A particle in a polyomino of 13 squares with two partitions

A B C · D
E F G H I
J K L M ·

A to M are unit squares. Walls of zero thickness stand between A and B and between H and M. Bound the lowest eigenvalue λ of the continuum −∇² in the lettered region, with ψ = 0 on its walls. How much does λ rise when one square is removed?

Bounds, including those on each rise, are rounded outwards (lower ones down, upper ones up). Gaps and rises come from the printed bounds.

Enlarging the region lowers λ, so the enclosing 5×3 box gives λ ≥ π²(1/25 + 1/9) ≥ 1.491. Rounding it into a disc of the same area 13 also lowers it (Faber–Krahn), so λ ≥ 2.4048²π/13 ≥ 1.397. Along a wall-to-wall chord of length ℓ, the kinetic energy is at least π²/ℓ² per unit probability. Summed over the axis-parallel chords through a point, 1/ℓ² is 1/25 + 1/9 = 34/225 in E, F and G; 1/16 + 1/9 = 25/144 in J, K and L; 1/25 + 1/4 = 29/100 in I; 1/9 + 1/4 = 13/36 in B and C; 1/25 + 1 = 26/25 in H; 1/16 + 1 = 17/16 in M; and no less in A and D. So λ ≥ 34π²/225 ≥ 1.491.

The inscribed 2×3 rectangle BCFGKL gives λ ≤ 13π²/36 ≤ 3.565. A better trial state mixes the normalized ground states of three rectangles, each extended by zero: u₁ on BCFGKL (2×3, level 3.565), u₂ on EFGJKL (3×2, level 3.565) and u₃ on EFGHI (5×1, level 10.27). Where they overlap, (∫uᵢuⱼ, ∫∇uᵢ·∇uⱼ) is (0.656, 1.44) for u₁u₂; (0.528, 0.788) for u₁u₃; (0.439, 1.26) for u₂u₃. These are rounded to the safe side, and ψ = 10u₁ + 9u₂ + u₃ has ∫ψ² ≥ 318.542 and ∫|∇ψ|² ≤ 953.175, so λ ≤ 2.993.

Hersch's method gives each shared edge its own number p, and adds p∫ψ² over that edge to the energy on one side and −p∫ψ² on the other, which changes nothing in total. Each square then separates into intervals with these Robin coefficients at their ends (∞ at walls), and λ is at least the lowest square's level. The table gives each interval's two coefficients and its ground state, with rounded constants and coordinates measured within the square, and adds up the exact levels, each rounded down.

square | x ends: ground state | y ends: ground state | level ≥
A | (∞, ∞): sin(πx) | (−2.77, ∞): sinh(2.75(1−y)) | 9.869 − 7.548 = 2.321
B | (∞, 0.2): sin(1.69x) | (−1.18, ∞): sinh(0.748(1−y)) | 2.851 − 0.560 = 2.291
C | (−0.2, ∞): sin(1.43(1−x)) | (−0.92, ∞): sin(0.486(1−y)) | 2.050 + 0.236 = 2.286
D | (∞, ∞): sin(πx) | (−2.77, ∞): sinh(2.75(1−y)) | 9.869 − 7.548 = 2.321
E | (∞, −0.89): sin(0.568x) | (0.45, 2.77): sin(1.41(1−y) + 0.47) | 0.322 + 1.985 = 2.307
F | (0.89, 0.2): cos(0.956x − 0.75) | (0.47, 1.18): cos(1.17y − 0.38) | 0.913 + 1.371 = 2.284
G | (−0.2, 2.75): sin(1.02(1−x) + 0.36) | (0.51, 0.92): cos(1.12y − 0.43) | 1.043 + 1.248 = 2.291
H | (−2.75, 1.98): cosh(2.75(1−x) + 0.91) | (∞, ∞): sin(πy) | −7.583 + 9.869 = 2.286
I | (−1.98, ∞): sinh(1.89(1−x)) | (∞, 2.77): sin(2.42y) | −3.580 + 5.870 = 2.290
J | (∞, −0.71): sin(0.906x) | (∞, −0.45): sin(1.22y) | 0.821 + 1.479 = 2.300
K | (0.71, 0.25): cos(0.921x − 0.66) | (∞, −0.47): sin(1.20y) | 0.849 + 1.431 = 2.280
L | (−0.25, 2.77): sin(0.981(1−x) + 0.34) | (∞, −0.51): sin(1.15y) | 0.962 + 1.333 = 2.295
M | (−2.77, ∞): sinh(2.75(1−x)) | (∞, ∞): sin(πy) | −7.548 + 9.869 = 2.321

Hence λ ≥ 2.280, set by K. Subdividing tightens this. Each row below uses the optimal p on its grid for the lower bound, and Rayleigh–Ritz with piecewise biquadratic functions for the upper one. Graded parts grow as 1:3:5:… from both ends.

parts per side | numbers p | functions | lower | upper | gap/upper | time
1 | 15 | 31 | 2.289 | 2.553 | 10% | 6 ms
2 equal | 82 | 165 | 2.336 | 2.509 | 6.9% | 10 ms
4 equal | 372 | 745 | 2.390 | 2.487 | 3.9% | 30 ms
8 equal | 1576 | 3153 | 2.425 | 2.477 | 2.1% | 0.1 s
8 graded | 1576 | 3153 | 2.447 | 2.469 | 0.89% | 0.1 s
16 graded | 6480 | 12961 | 2.4600 | 2.4669 | 0.28% | 0.5 s

The certificate's 2.280 closes 81% of the gap between the chords' 1.491 and the upper bound 2.4669.

Removing a square can only raise λ. The same method encloses the new level, here for seven of the squares, favouring the well-occupied ones, beside the (uncertified) probability that each held before. Rises are measured from [2.4600, 2.4669].

removed | probability | lower | upper | rise
A | 0.2% | 2.519 | 2.528 | 2.1% to 2.8%
B | 5.5% | 3.203 | 3.213 | 29% to 31%
F | 34% | 6.747 | 6.808 | 173% to 177%
G, which cuts off DHI | 22% | 4.212 | 4.230 | 70% to 72%
J | 3.7% | 2.910 | 2.925 | 17% to 19%
K | 15% | 4.054 | 4.076 | 64% to 66%
L, which cuts off M | 8.3% | 3.472 | 3.494 | 40% to 43%